Density-matrix conditions for a 12-site piece of the triangular lattice in the extended Hubbard model

The sites, with one orbital each, lie on a triangular grid:

   1   2   3   4   5
 6   7       8   9  10  11
                      12

The 18 nearest-neighbour bonds are 1–2–3–4–5, 6–7, 8–9–10–11–12, 1–6, 1–7, 2–7, 3–8, 4–8, 4–9, 5–9, 5–10 and 10–12. The Hamiltonian is H = −t Σ hᵢⱼ + U Σ nᵢ↑nᵢ↓ + V Σ (nᵢ − 1)(nⱼ − 1), where hᵢⱼ = Σσ (c†ᵢσ cⱼσ + h.c.) hops along a bond. Here t = 1, U = 6 and V = 1.5 on the bonds, so energies are in units of t.

We bound E₀, the lowest energy of this finite lattice model with six electrons and any spin, by minimizing ⟨H⟩ under conditions that every two-electron density matrix obeys. The dual solutions are verified in interval arithmetic.

Bounds are rounded outwards (lower ones down, upper ones up). Gaps, gains and their percentages come from the printed numbers, and those marked ≤ are rounded up.

The one-electron levels are −3.313, −2.637, −2.016, −0.899, −0.082, 0.543, 1 (three times), 1.545, 1.741 and 2.117, so six free electrons close a shell below a gap of 1.117. The best determinant found, which breaks spin symmetry with |n↑ − n↓| up to 0.23, gives E₀ ≤ −8.018 and a Lanczos vector of spin 0 over 48,400 determinants gives E₀ ≤ −9.308, a correlation energy of 1.290.

Averaged over spin rotations and the four permutations of the sites that preserve H, the one- and two-electron density matrices have 2967 distinct entries, which fix ⟨H⟩ and are tied by ⟨Σnᵢ⟩ = 6 and ⟨c†c(Σnᵢ − 6)⟩ = 0. Condition D asks for ⟨A†A⟩ ≥ 0 for every combination A of products cc, which gives blocks of 78 singlet and 66 triplet pairs. Alone, it lets all 15 electron pairs take the ground state of two electrons with the one-body terms divided by 5, after the products of charges are expanded. That energy is at least −3.1328 for a singlet and −3.1321 for a triplet, so E₀ ≥ 27 + 15×(−3.1328) = −19.9920. This puts 3.47 electrons in one orbital.

Q does the same for c†c†, and G for c†c less a constant, with 144 charge and 144 spin operators. T1 and T2 ask for ⟨A†A + AA†⟩ ≥ 0 with A made of ccc or of c†cc, in which three-electron terms cancel. Here their terms lie on at most two sites or on one of the 25 connected triples. Symmetry splits the blocks further.

conditions | largest block | seconds | E₀ ≥ | gap/correlation energy
DQ | 57 | 13 | −10.877 | 122%
DG | 102 | 14 | −9.504 | 15%
DQG | 102 | 18 | −9.476 | 13%
DQG + T1 | 131 | 21 | −9.459 | 12%
DQG + T2 terms within a bond | 102 | 17 | −9.475 | 13%
DQG + T2 terms on any two sites | 286 | 26 | −9.437 | 10%
DQG + T1 + T2 | 403 | 49 | −9.374 | 5.1%

The optima found violate the missing conditions by these lowest eigenvalues, for A with a unit vector of coefficients over distinct products of spin orbitals.

optimum | Q (singlet, triplet) | G (charge, spin) | T1 (spin ½, 3/2) | T2 (spin ½, 3/2)
D | −2.0, −2.0 | −5.8, −6.9 | −1.9, −0.51 | −3.6, −3.5
DQ | imposed | −0.55, −0.18 | −0.18, −0.089 | −0.45, −0.12
DG | −0.044, ≥ 0 | imposed | −0.030, ≥ 0 | −0.019, −0.0070
DQG | imposed | imposed | −0.0085, ≥ 0 | −0.011, −0.0051
DQG + T1 | imposed | imposed | imposed | −0.010, −0.0046

A most violated T2 operator at the DQG optimum has 6%, 65% and 29% of its weight on one, two and three sites. Of the 0.102 that T1 and T2 gain together, T1 alone brings 17% and T2 within bonds 1%. Taking one block out of DQG lowers its unrounded bound by 1.210 for G's charge block, 0.992 for D's singlets, 0.184 for G's spin block, 0.073 for D's triplets and 0.028 for Q's singlets, and by under 0.001 for Q's triplets. Some of the uncertified optimal moments compare with the symmetry-averaged trial state's as follows.

moment | DQ | DQG | all five | trial state
⟨n₁⟩ | 0.544 | 0.609 | 0.609 | 0.611
⟨n₂⟩ | 0.540 | 0.483 | 0.479 | 0.477
⟨n₃⟩ | 0.542 | 0.458 | 0.449 | 0.440
⟨n₄⟩ | 0.709 | 0.693 | 0.698 | 0.705
⟨n₅⟩ | 0.415 | 0.323 | 0.319 | 0.311
⟨n₁↑n₁↓⟩ | 0.021 | 0.039 | 0.041 | 0.042
⟨n₂↑n₂↓⟩ | 0.012 | 0.017 | 0.019 | 0.019
⟨n₃↑n₃↓⟩ | 0.006 | 0.011 | 0.014 | 0.015
⟨n₄↑n₄↓⟩ | 0.029 | 0.058 | 0.063 | 0.067
⟨n₅↑n₅↓⟩ | 0.004 | 0.007 | 0.009 | 0.010
⟨h₁₂⟩ | 0.890 | 0.955 | 0.961 | 0.969
⟨h₁₆⟩ | 0.750 | 0.805 | 0.808 | 0.810
⟨h₁₇⟩ | 1.053 | 1.108 | 1.113 | 1.118
⟨h₂₃⟩ | 0.577 | 0.427 | 0.413 | 0.384
⟨h₃₄⟩ | 0.646 | 0.878 | 0.893 | 0.902
⟨S₁·S₂⟩ | −0.122 | −0.120 | −0.118 | −0.118
⟨S₁·S₆⟩ | −0.056 | −0.066 | −0.065 | −0.065
⟨S₁·S₇⟩ | −0.186 | −0.198 | −0.200 | −0.202
⟨S₂·S₃⟩ | −0.024 | −0.024 | −0.017 | −0.012
natural occupation 2 | 1.754 | 1.890 | 1.891 | 1.895
natural occupation 3 | 1.448 | 1.804 | 1.835 | 1.870
natural occupation 4 | 0.357 | 0.115 | 0.101 | 0.078
natural occupation 5 | 0.266 | 0.070 | 0.064 | 0.060

As the electron number N varies, the first three rungs give these lower bounds.

N | best determinant | trial spin | E₀ ≤ | DQ | DG | DQG | last gap/correlation energy
2 | 11.24678 | 0 | 10.93062 | 10.93061 | 10.93061 | 10.93061 | ≤0.01%
3 | 4.4558 | 1/2 | 4.1131 | 3.984 | 4.1062 | 4.1065 | 1.9%
4 | −0.678 | 0 | −1.175 | −1.781 | −1.352 | −1.275 | 20%
5 | −4.842 | 1/2 | −5.724 | −6.691 | −5.927 | −5.853 | 15%
6 | −8.018 | 0 | −9.308 | −10.877 | −9.504 | −9.476 | 13%
7 | −9.948 | 1/2 | −11.322 | −14.478 | −11.708 | −11.684 | 26%
8 | −10.656 | 0 | −12.414 | −17.609 | −12.930 | −12.904 | 28%